Finite-size gap criteria for a 5-state chain with a matrix-product ground state

On an infinite chain with the states |0⟩, |1⟩, |2⟩, |3⟩, |4⟩, Ω has amplitudes ⋯A(s₁)A(s₂)⋯, where
A(0) = [[2,0,0], [0,2,0], [0,0,−1]]
A(1) = [[0,1,0], [0,0,−1], [2,0,0]]
A(2) = [[0,0,1], [1,0,0], [0,−1,0]]
A(3) = [[0,0,1], [−1,0,0], [0,−1,0]]
A(4) = [[0,0,1], [1,0,0], [0,1,0]]
In H = Σhᵢ, each h projects 2 adjacent sites on the kernel of their density matrix in Ω. Bound the bulk gap Δ.

All bounds are rounded outwards (lower ones down, upper ones up). The percentage width comes from the printed bounds, as does the percentage after “at least”, which is rounded down.

The entries of A(s₁)A(s₂) give the 2-site states that occur in Ω:
(1,1): 4|00⟩ + |12⟩ − |13⟩ + |14⟩ + 2|21⟩ + 2|31⟩ + 2|41⟩
(1,2): 2|01⟩ + 2|10⟩ − |22⟩ − |23⟩ + |24⟩ − |32⟩ − |33⟩ + |34⟩ − |42⟩ − |43⟩ + |44⟩
(1,3): 2|02⟩ + 2|03⟩ + 2|04⟩ − |11⟩ − |20⟩ − |30⟩ − |40⟩
(2,1): 2|02⟩ − 2|03⟩ + 2|04⟩ − 2|11⟩ + 2|20⟩ − 2|30⟩ + 2|40⟩
(2,2): 4|00⟩ + |12⟩ + |13⟩ − |14⟩ + |21⟩ − |31⟩ + |41⟩
(2,3): −2|01⟩ + |10⟩ + |22⟩ + |23⟩ + |24⟩ − |32⟩ − |33⟩ − |34⟩ + |42⟩ + |43⟩ + |44⟩
(3,1): −2|01⟩ + 4|10⟩ − |22⟩ + |23⟩ − |24⟩ − |32⟩ + |33⟩ − |34⟩ + |42⟩ − |43⟩ + |44⟩
(3,2): |02⟩ + |03⟩ − |04⟩ + 2|11⟩ − 2|20⟩ − 2|30⟩ + 2|40⟩
(3,3): |00⟩ + 2|12⟩ + 2|13⟩ + 2|14⟩ + |21⟩ + |31⟩ − |41⟩
They span 9 of 25 dimensions. Products of length 2 span all 3×3 matrices and 3 sites have exactly 9 zero-energy states. So on any longer stretch those differ only by their end indices, and Ω is the infinite chain's only one. The range of h is the orthogonal complement, spanned by these vectors:
|12⟩ − |14⟩ − |21⟩ + |31⟩; 2|12⟩ − 2|13⟩ − |31⟩ − |41⟩; |13⟩ + |14⟩ − 2|21⟩ + 2|41⟩; 2|00⟩ − 2|12⟩ − |13⟩ + |14⟩ − |21⟩ − 3|41⟩
|22⟩ − |43⟩; |23⟩ + |34⟩; |23⟩ − |42⟩; |24⟩ + |33⟩; |32⟩ + |44⟩; |01⟩ − |34⟩ + |42⟩; |22⟩ − |23⟩ − |24⟩ − |32⟩; |01⟩ + 2|10⟩ + |22⟩ + 2|32⟩ + 2|43⟩ − |44⟩
|02⟩ − |03⟩ + |11⟩ − |40⟩; |02⟩ − |03⟩ − |20⟩ + |30⟩; |03⟩ + |04⟩ + |11⟩ + |20⟩ + |30⟩ + |40⟩; |02⟩ + |03⟩ − 2|04⟩ − |11⟩ + |20⟩

H² is H plus anticommutators, and only those of overlapping terms can be negative. Projectors obey {h₁,h₂} ≥ −c(h₁ + h₂), where c² is the largest eigenvalue x < 1 of h₁h₂. Its distinct blocks with such an x above 0:
On the 47 states connected to |000⟩ h₁ and h₂ have ranks 32 and 32; x = 0.851
On the 39 states connected to |001⟩ h₁ and h₂ have ranks 24 and 24; x = 0.795
On the 39 states connected to |002⟩ h₁ and h₂ have ranks 24 and 24; x = 0.817
So c ≤ 0.923: H² ≥ (1 − 2c)H has coefficient −0.846 and fails.

Finite-size criteria. Let εₘ be the least nonzero level of m consecutive terms. Here ε₃ ≥ 0.0985, so for weights wⱼ the translates of (Σwⱼhⱼ)² sum to at least ε₃(Σwⱼ)²H/3, by Cauchy–Schwarz. That sum counts the products of terms n apart with weight qₙ = Σwⱼwⱼ₊ₙ. Compared with q₁H², it lacks only products of commuting terms, which are ≥ 0, and h² = h bounds its excess.
Knabe's flat weights: w = (1, 1, 1), q = (3, 2, 1), so 2H² + H ≥ (3²/3)·0.0985H, which is empty unless ε₃ > 1/3.
Gosset and Mozgunov's j(m + 1 − j): w = (3, 4, 3), q = (34, 24, 9), so 24H² + 10H ≥ (10²/3)·0.0985H, which is empty unless ε₃ > 3/10.

The transfer map E(X) = ΣA(s)XA(s)ᵀ is [[4,1,3], [3,4,1], [4,3,1]] on X₁₁,X₂₂,X₃₃ and [[4,−1,1], [1,−2,−2], [2,−1,−2]] on X₁₂,X₂₃,X₃₁ (likewise transposed). From (x + 1)(x − 2)(x − 8)(x³ − 15x − 13)² = 0 its top eigenvalue is λ = 8, with left eigenvector L = diag(25, 16, 13) and right R = diag(1, 1, 1). The next in modulus is 4.25, so the correlation length is 1.58.

One site has density matrix [[177,0,0,0,0], [0,93,0,0,0], [0,0,54,22,28], [0,0,22,54,−4], [0,0,28,−4,54]]/432. A single mode Σₓe^(ikx)(Oₓ − ⟨O⟩)Ω is orthogonal to Ω, so Δ is at most its energy f/S, where f and S are the Fourier sums over all x of ⟨O₀†HOₓ⟩ and of the connected Cₓ = ⟨O₀†Oₓ⟩. Cₓ and S come from unrounded values. The 9 best distinct bounds from the |s⟩⟨t|, with k the best multiple of π/2 or π/3 for each O:
O | ⟨O⟩ | C₀, C₁, C₂ | f | k | S | Δ ≤
|0⟩⟨0| | 59/144 | 0.242, 0.0257, −0.00392 | 0.2533 + 0.003642 cos k | 0 | 0.2859 | 0.899
|0⟩⟨1| | 0 | 31/144, −1/96, 13/384 | 0.1681 + 0.005350 cos k | π | 0.3196 | 0.510
|0⟩⟨2| | 0 | 1/8, −1/288, 11/384 | 0.09564 + 0.01815 cos k | π | 0.1978 | 0.392
|0⟩⟨3| | 0 | 1/8, −1/288, 23/2304 | 0.09564 + 0.004648 cos k | π | 0.1578 | 0.577
|0⟩⟨4| | 0 | 1/8, −1/288, 5/384 | 0.0956 − 0.0128 cos k | 0 | 0.164 | 0.505
|1⟩⟨0| | 0 | 59/144, −1/96, 13/384 | 0.3965 + 0.02445 cos k | π | 0.5140 | 0.724
|1⟩⟨2| | 0 | 1/8, 23/864, 0.00503 | 0.129 + 0.0435 cos k | 0 | 0.205 | 0.842
|1⟩⟨3| | 0 | 1/8, −5/432, 0.00850 | 0.1286 − 0.00002948 cos k | π | 0.1720 | 0.748
|1⟩⟨4| | 0 | 1/8, 1/432, −0.00756 | 0.12858 + 0.00083175 cos k | π/2 | 0.13736 | 0.937
Optimizing a plane wave of one tensor B that replaces the A's on 1, 2, 3 sites (36, 180, 900 parameters, 4 s) gives Δ ≤ 0.0988, 0.0825, 0.0804 at k = 0.

The lower bounds from each length follow, but no length makes a finite-size criterion positive. A semidefinite program also finds a γ for which H² − γH splits into positive m-term pieces and positive distant products, so Δ ≥ γ.
m | largest matrix | εₘ ≥ | unknowns in the program | γ | seconds
2 | 47 | 0.0775 | 56 | fails (≈ −0.47) | 0.06
3 | 219 | 0.0985 | 2322 | 0.0239 | 5

So 0.0239 ≤ Δ ≤ 0.0804, a width of 70% of the upper bound. The level ε₃ exceeds Δ by at least 22%.